A one-dimensional complex A₂BC with contact forces

The real line holds two bosons A of mass 2 and charge −1, one particle B of mass 1 and charge −1 and one particle C of mass 3 and charge 4. H = Σpᵢ²/2mᵢ + Σgᵢⱼδ(xᵢ − xⱼ) over six pairs (ħ = 1), with the charges' products g(AA) = 1, g(AB) = 1, g(AC) = −4 and g(BC) = −4. Is A₂BC stable, and where is the bottom E of its spectrum?

Decimal bounds, including those on the margin of stability, are rounded outwards (lower ones down, upper ones up). Percentages come from the printed bounds.

A pair of reduced mass μ has the cusp exp(−κ|x|), with κ = −μg: κ(AA) = −1 × 1 = −1, κ(AB) = −1 × 2/3 = −2/3, κ(AC) = 4 × 6/5 = 24/5 and κ(BC) = 4 × 3/4 = 3. So AC is bound at −½ × 24/5 × 4 = −48/5 and BC is bound at −½ × 3 × 4 = −6.

Hall–Post: the internal kinetic energy is the sum of the pairs' relative ones with weights (mᵢ + mⱼ)/8, and each weight divides that pair's energy. Dropping the AA and AB repulsion leaves E ≥ −2 × (48/5)/(5/8) − 6/(1/2) = −1068/25 = −42.7200.

Barta: E is at least the least Hψ/ψ of any positive ψ. The product ψ of the six cusps cancels every δ, and decays in each gap at the rate a = Σκ of the pairs spanning it. With vᵢ = −∂ᵢ ln ψ/mᵢ, the six orderings up to reflection have
ordering | a | v | Hψ/ψ = −Σ½mv² | probability, rounded to sum to 1
AABC | 47/15, 124/15, 63/5 | −47/30, −77/30, −13/3, 21/5 | −2209/900 − 5929/900 − 169/18 − 1323/50 = −20201/450 | 0.0357
AACB | 47/15, 124/15, 5/3 | −47/30, −77/30, 11/5, 5/3 | −2209/900 − 5929/900 − 363/50 − 25/18 = −7961/450 | 0.2695
ABAC | 47/15, 92/15, 63/5 | −47/30, −3, −97/30, 21/5 | −2209/900 − 9/2 − 9409/900 − 1323/50 = −19741/450 | 0.0481
ABCA | 47/15, 92/15, 47/15 | −47/30, −3, 1, 47/30 | −2209/900 − 9/2 − 3/2 − 2209/900 = −4909/450 | 0.1932
ACAB | 47/15, 92/15, 5/3 | −47/30, −1, 67/30, 5/3 | −2209/900 − 3/2 − 4489/900 − 25/18 = −4649/450 | 0.3632
BAAC | 5/3, 92/15, 63/5 | −5/3, −67/30, −97/30, 21/5 | −25/18 − 4489/900 − 9409/900 − 1323/50 = −19481/450 | 0.0903
The least value, in AABC, proves E ≥ −20201/450 ≥ −44.8912. The probabilities go as 1/Πa, and averaging with their unrounded values gives E ≤ −18.2471.

The v need not be a gradient. Squaring ∂ᵢ + mᵢvᵢ proves E ≥ −max Σ½mv² whenever the separation speeds of two neighbours, before and after their exchange, add up to at least −2g: −2 for AA, −2 for AB, 8 for AC and 8 for BC. The optimum rounds to this, with v reversed and negated in mirror images.
ordering | v | Σ½mv²
AABC | −0.64, −1.64, −3.7, 2.76 | 21.3706
AACB | −1.74, −2.74, 1.85, 3.39 | 21.415
ABAC | −0.85, −2.37, −2.31, 2.89 | 21.3952
ABCA | −2.09, −3.57, 0.43, 3.23 | 21.4508
ACAB | −3.18, −0.56, 2.85, 2.33 | 21.41975
BAAC | −0.97, −1.45, −2.45, 2.93 | 21.4528
In ACAB, for instance, AC has 2.62 + 5.38 = 8 with CAAB, CA has 3.41 + 4.59 = 8 with AACB and AB has −0.52 − 1.48 = −2 with ACBA. Hence E ≥ −21.4528.

For an upper bound, let the rate in a gap depend freely on the two groups that it separates: a = 4.4 for A–ABC, 2.3 for B–A₂C, 10.9 for C–A₂B, 8.6 for A₂–BC and 6.9 for AB–AC.
ordering | probability | v | Σ½mv² | contacts Σga
AABC | 0.0545 | −2.2, −2.1, −2.3, 109/30 | 31.70 | 4.4 + 8.6 − 43.6 = −30.6
AACB | 0.2581 | −2.2, −2.1, 2.1, 2.3 | 18.51 | 4.4 − 34.4 − 9.2 = −39.2
ABAC | 0.0679 | −2.2, −2.5, −2, 109/30 | 31.77 | 4.4 + 6.9 − 43.6 = −32.3
ABCA | 0.1681 | −2.2, −2.5, 5/6, 2.2 | 13.85 | 4.4 − 27.6 − 17.6 = −40.8
ACAB | 0.3216 | −2.2, −5/6, 2.3, 2.3 | 13.82 | −17.6 − 27.6 + 2.3 = −42.9
BAAC | 0.1298 | −2.3, −2.3, −2, 109/30 | 31.74 | 2.3 + 6.9 − 43.6 = −34.4
The unrounded entries give E ≤ −19.5477, and sums of 3, 8 and 24 such functions, with identical particles told apart and then symmetrized, give −19.8038, −20.0678 and −20.1325 (0.88 s).

Against E ≤ −20.1325, relative gaps are 112% for Hall–Post, 123% for Barta and 6.4% for the unrounded v, whose bound is −21.4220 (10 ms). Dropping the AA repulsion lowers that to −23.415. Dropping the AB repulsion lowers that to −24.458. Uncertified, the optimum's multipliers (and the trial state) give probability 0.252 (0.301) to ACAB, 0.226 (0.246) to AACB and 0.141 (0.158) to ABCA, the trial state's three likeliest orderings, while ⟨δ⟩ is 1.62 (2.10) for AA, 1.19 (1.44) for AB, 4.54 (4.43) for AC and 2.63 (2.44) for BC.

The same bound on the fragments gives thresholds of at least −17.9132 for B + A₂C, at least −14.3398 for A + ABC, −48/5 for AB + AC, −6 for A₂ + BC and 0 for C + A₂B. So A₂BC is stable, by at least 2.2193, or about 11% of |E|.